Order of two Bloch levels at Z in a tetragonal lattice with space group P4/mmm

A particle in the infinite continuum has H = −∇² + V, with

V = −0.4 C₁ − 0.5 C₂ − 1.5 C₃
C₁ = cos x + cos y
C₂ = cos x cos z + cos y cos z
C₃ = cos x cos y

The coordinates are the phases bᵢ·r of the cell's reciprocal basis, so ∇² = ∂x² + ∂y² + 0.75∂z², with energies in units of ħ²b₁²/2m. Reciprocal vectors G = (h, j, l) have integer entries, and |G|² = h² + j² + 0.75l².

At Bloch vector k = (0, 0, 1/2), sector A is even under (x, y, z) → (−x, y, z) and (y, x, z), and odd under (x, y, −z). Sector B is even under (−x, y, z), (−y, −x, z) and (x, y, −z). Bound their lowest levels, E_A and E_B, and Δ = E_B − E_A.

Bounds are rounded outwards (lower ones down, upper ones up). Percentages, and bounds on Δ for this V, come from the printed numbers.

Term by term, V ≥ v = −(0.4×2 + 0.5×2 + 1.5×1) = −3.3.

Sector A has symmetrized waves of kinetic energy 0.1875, 1.1875, 1.6875, …, of which eight are needed.

function | kinetic energy t | mean square
f₁ = sin(z/2) | 0.1875 | 1/2
f₂ = cos x sin(z/2) + cos y sin(z/2) | 1.1875 | 1/2
f₃ = cos x cos y sin(z/2) | 2.1875 | 1/8
f₄ = cos x sin(3z/2) + cos y sin(3z/2) | 2.6875 | 1/2
f₅ = cos 2x sin(z/2) + cos 2y sin(z/2) | 4.1875 | 1/2
f₆ = cos 2x cos y sin(z/2) + cos x cos 2y sin(z/2) | 5.1875 | 1/4
f₇ = cos 2x cos y sin(3z/2) + cos x cos 2y sin(3z/2) | 6.6875 | 1/4
f₈ = cos 2x cos 2y sin(z/2) | 8.1875 | 1/8

C₁f₁ = f₂
C₂f₁ = −(1/2) f₂ + (1/2) f₄
C₃f₁ = f₃
Vf₁ = −0.15 f₂ − 1.5 f₃ − 0.25 f₄
C₁f₃ = (1/2) f₂ + (1/2) f₆
C₂f₃ = −(1/4) f₂ + (1/4) f₄ − (1/4) f₆ + (1/4) f₇
C₃f₃ = (1/4) f₁ + (1/4) f₅ + (1/4) f₈
Vf₃ = −0.375 f₁ − 0.075 f₂ − 0.125 f₄ − 0.375 f₅ − 0.075 f₆ − 0.125 f₇ − 0.375 f₈

So f₁ has energy θ = 0.1875, and squared couplings (after normalization) w₂ = 0.15² = 0.0225, w₃ = 1.5²/4 = 0.5625 and w₄ = 0.25² = 0.0625. Orthogonal to f₁ and f₃, H ≥ t + v ≥ 1.1875 − 3.3 = −2.1125. So E = −2.14 is a lower bound if the Schur complement of H − E on f₁ and f₃ is nonnegative. Each other function lowers that by at most the product of its couplings over t + v − E, which leaves 1/2 × [[a, b], [b, c]], with
a = 2.3275 − 0.0225/0.0275 − 0.0625/1.5275 ≥ 1.468
c = 1.081875 − 0.005625/0.0275 − 0.015625/1.5275 − 0.140625/3.0275 − 0.0028125/4.0275 − 0.0078125/5.5275 − (9/256)/7.0275 ≥ 0.813
|b| = |−0.375 − 0.01125/0.0275 − 0.03125/1.5275| ≤ 0.805
As a > 0 and ac ≥ b², E_A ≥ −2.14. From above, f₁ + u f₃ has energy (0.1875 − 0.75 u + 0.546875 u²)/(1 + 0.25 u²), and u = 0.67 gives E_A ≤ −0.06.

Sector B starts at t = 0.1875, 1.1875, 1.6875, …, of which nine are needed.

function | t | mean square
g₁ = cos(z/2) | 0.1875 | 1/2
g₂ = cos x cos(z/2) + cos y cos(z/2) | 1.1875 | 1/2
g₃ = cos(3z/2) | 1.6875 | 1/2
g₄ = cos x cos y cos(z/2) | 2.1875 | 1/8
g₅ = cos x cos(3z/2) + cos y cos(3z/2) | 2.6875 | 1/2
g₆ = cos x cos y cos(3z/2) | 3.6875 | 1/8
g₇ = cos 2x cos(z/2) + cos 2y cos(z/2) | 4.1875 | 1/2
g₈ = cos 2x cos y cos(z/2) + cos x cos 2y cos(z/2) | 5.1875 | 1/4
g₉ = cos 2x cos(3z/2) + cos 2y cos(3z/2) | 5.6875 | 1/2

C₁g₁ = g₂
C₂g₁ = (1/2) g₂ + (1/2) g₅
C₃g₁ = g₄
Vg₁ = −0.65 g₂ − 1.5 g₄ − 0.25 g₅
C₁g₂ = g₁ + 2 g₄ + (1/2) g₇
C₂g₂ = (1/2) g₁ + (1/2) g₃ + g₄ + g₆ + (1/4) g₇ + (1/4) g₉
C₃g₂ = (1/2) g₂ + (1/2) g₈
Vg₂ = −0.65 g₁ − 0.75 g₂ − 0.25 g₃ − 1.3 g₄ − 0.5 g₆ − 0.325 g₇ − 0.75 g₈ − 0.125 g₉

Here θ = 0.1875, and w₂ = 0.65² = 0.4225, w₄ = 1.5²/4 = 0.5625 and w₅ = 0.25² = 0.0625. Keeping g₁ and g₂, with E = −1.87 below 1.6875 − 3.3:
a = 2.0575 − 0.5625/0.7575 − 0.0625/1.2575 ≥ 1.265
c = 2.3075 − 0.0625/0.2575 − 0.4225/0.7575 − 0.0625/2.2575 − 0.105625/2.7575 − 0.28125/3.7575 − 0.015625/4.2575 ≥ 1.362
|b| = |−0.65 − 0.4875/0.7575| ≤ 1.294
As a > 0 and ac ≥ b², E_B ≥ −1.87. From above, g₁ + u g₂ has energy (0.1875 − 1.3 u + 0.4375 u²)/(1 + u²), and u = 0.83 gives E_B ≤ −0.34.

So far −1.81 ≤ Δ ≤ 1.8, which leaves the order open. Now let P project on a sector's n functions of least kinetic energy, listed above or not. Ritz's upper bound ignores the rest. Schur's lower bound keeps the couplings to them, but lowers V to −3.3 among them. Aronszajn's lowers W = V + 3.3 ≥ 0 to WP(PWP)⁻¹PW, and also bounds the second level, which Temple's inequality needs.

sector | n | Ritz (upper) | Schur | Aronszajn | Temple | (upper − best lower)/splitting | time
A | 1 | 0.19 | −2.13 | −2.12 | no bound | 371% | 9 ms
A | 3 | 0.11 | −1.50 | −1.34 | no bound | 233% | 7 ms
A | 7 | −0.210 | −0.268 | −0.260 | −0.474 | 8.0% | 7 ms
A | 17 | −0.2359 | −0.2372 | −0.2371 | −0.2510 | 0.19% | 5 ms
A | 39 | −0.2367921 | −0.2367968 | −0.2367967 | −0.2369189 | 0.00074% | 9 ms
B | 1 | 0.19 | −2.33 | −2.17 | no bound | 380% | 5 ms
B | 3 | −0.36 | −1.84 | −1.54 | no bound | 190% | 5 ms
B | 7 | −0.79 | −0.92 | −0.90 | −1.03 | 18% | 5 ms
B | 17 | −0.8567 | −0.8593 | −0.8591 | −0.8687 | 0.39% | 6 ms
B | 39 | −0.8586213 | −0.8586313 | −0.8586309 | −0.8587192 | 0.0015% | 7 ms

Hence −0.6218388 ≤ Δ ≤ −0.6218246, and B is lower. Among all the levels at this k (uncertified), E_A is band 2 and E_B is band 1.

First-order perturbation theory gives Δ = 0, missing the splitting. Second order gives 0.1875 − 0.0225/1 − 0.5625/2 − 0.0625/2.5 ≈ −0.141 for A, which is provably too high, by about 15% of |Δ|. For B it gives 0.1875 − 0.4225/1 − 0.5625/2 − 0.0625/2.5 ≈ −0.541, which is provably too high, by about 51% of |Δ|.

By Hellmann–Feynman, ⟨C⟩ is a level's slope in that term's amplitude. Every term has mean 0 in f₁ and g₁. The means in the converged states are uncertified, and the last column is proved.

term | mean in state A | in state B | Δ without the term
C₁ | 1.03 | 1.44 | [−0.000001, 0.000001]
C₂ | −0.15 | 0.97 | [−0.000001, 0.000001]
C₃ | 0.42 | 0.53 | [−0.357, −0.356]